Chiral Rabi model with a Stark term and a Kerr term: seventh level of a sector

A doublet (σz = ±1, σ₊ = σ₋† = |↑⟩⟨↓|) couples to untruncated oscillators a and b. In units of a's quantum,
H = a†a + b†b + σz + 0.5σz a†a + 0.5a†²a² + 0.6(aσ₊ + a†σ₋) + 0.6(b†σ₊ + bσ₋).
Enclose the seventh-lowest eigenvalue E among the states that H connects to |0,0,↓⟩ (no quanta in a, none in b).

Bounds are rounded outwards (lower ones down, upper ones up). Gaps and percentage errors come from the printed numbers.

aσ₊ annihilates |0,0,↓⟩, and b†σ₊ and a†σ₋ alternately generate |0,0,↓⟩, |0,1,↑⟩, |1,1,↓⟩, |1,2,↑⟩, |2,2,↓⟩, …. In this chain d(n) = ⟨n|H|n⟩ and β(n) = ⟨n−1|H|n⟩², counting sites from 0.
|j,j,↓⟩: d(2j) = j + j − 1 − 0.5j + 0.5j(j−1) = 0.5j² + j − 1, β(2j) = 0.36j.
|j,j+1,↑⟩: d(2j+1) = j + (j+1) + 1 + 0.5j + 0.5j(j−1) = 0.5j² + 2j + 2, β(2j+1) = 0.36(j+1).
Thus d = −1, 2, 0.5, 4.5, 3, 8, 6.5, 12.5, … and β = 0, 0.36, 0.36, 0.72, 0.72, 1.08, 1.08, 1.44, ….

For any weight q > 0, a link can lower the energy by at most qψ(n)² + (β/q)ψ(n−1)², by a completed square. So H ≥ diag R, with R(n) = d(n) − q(n) − β(n+1)/q(n+1) and q(0) = 0. For the tail, q(2j) = 0.4j and q(2j+1) = 0.64(j+1) give
R(2j) = 0.5j² + j − 1 − 0.4j − 0.5625 = 0.5j² + 0.6j − 1.5625,
R(2j+1) = 0.5j² + 2j + 2 − 0.64(j+1) − 0.9 = 0.5j² + 1.36j + 0.46.
Beyond site 9, R(n) ≥ R(10) = 13.9375 ≥ x = 8.618, so there the pivots of H − x, eliminated inwards by p(n) = d(n) − x − β(n+1)/p(n+1), are at least q(n). From q(10) = 2, rounding down:
p(9): 9.382 − 1.8/2 → 8.482
p(8): 2.382 − 1.8/8.482 → 2.169
p(7): 3.882 − 1.44/2.169 → 3.218
p(6): −2.118 − 1.44/3.218 → −2.566
p(5): −0.618 + 1.08/2.566 → −0.198
p(4): −5.618 + 1.08/0.198 → −0.164
p(3): −4.118 + 0.72/0.164 → 0.272
p(2): −8.118 − 0.72/0.272 → −10.766
p(1): −6.618 + 0.36/10.766 → −6.585
p(0): −9.618 + 0.36/6.585 → −9.564
With six negative pivots, Sylvester's law of inertia allows at most six levels below x, so E ≥ 8.618.

Cutting the chain after site 9 can only raise each level (Ritz). At x = 8.62, rounding up:
p(9): 9.38 → 9.38
p(8): 2.38 − 1.8/9.38 → 2.189
p(7): 3.88 − 1.44/2.189 → 3.223
p(6): −2.12 − 1.44/3.223 → −2.566
p(5): −0.62 + 1.08/2.566 → −0.199
p(4): −5.62 + 1.08/0.199 → −0.192
p(3): −4.12 + 0.72/0.192 → −0.37
p(2): −8.12 + 0.72/0.37 → −6.174
p(1): −6.62 + 0.36/6.174 → −6.561
p(0): −9.62 + 0.36/6.561 → −9.565
Seven are negative, so E < 8.62.

Likewise, with more digits and enough sites to converge, for levels 1 to 8:
level | uncoupled | lower | upper
1 | −1 | −1.1249 | −1.1248
2 | 0.5 | 0.1563 | 0.1564
3 | 2 | 2.2533 | 2.2534
4 | 3 | 2.5166 | 2.5167
5 | 4.5 | 4.9606 | 4.9607
6 | 6.5 | 5.8602 | 5.8603
7 | 8 | 8.6193 | 8.6194
8 | 11 | 10.2296 | 10.2297
Levels 3 and 4 stay at least 0.263 apart.

Levels 6 to 8 have the mean spacing D ≈ 2.18. Each row is a separate certificate, whose pivots keep more digits than the worked ones.
last site kept | lower (pivots) | upper (chain cut there) | gap/D | time
6 | 8.604 | 8.690 | 0.039 | 5 ms
7 | 8.614 | 8.630 | 0.0073 | 4 ms
8 | 8.6168 | 8.6204 | 0.0017 | 4 ms
9 | 8.61924 | 8.61937 | 6.0e-5 | 5 ms
10 | 8.6193327 | 8.6193349 | 1.0e-6 | 3 ms
11 | 8.619334308 | 8.619334339 | 1.4e-8 | 3 ms

The uncertified eigenvector's largest weights are 81.2% on |2,3,↑⟩, 13.3% on |3,3,↓⟩ and 3.0% on |2,2,↓⟩, with ⟨a†a⟩ ≈ 2.16, ⟨b†b⟩ ≈ 2.99 and ⟨σz⟩ ≈ 0.663. Second-order perturbation theory about site 5 gives 8 + 1.08/5 + 1.08/1.5 ≈ 8.936, which is too high by 15% of D.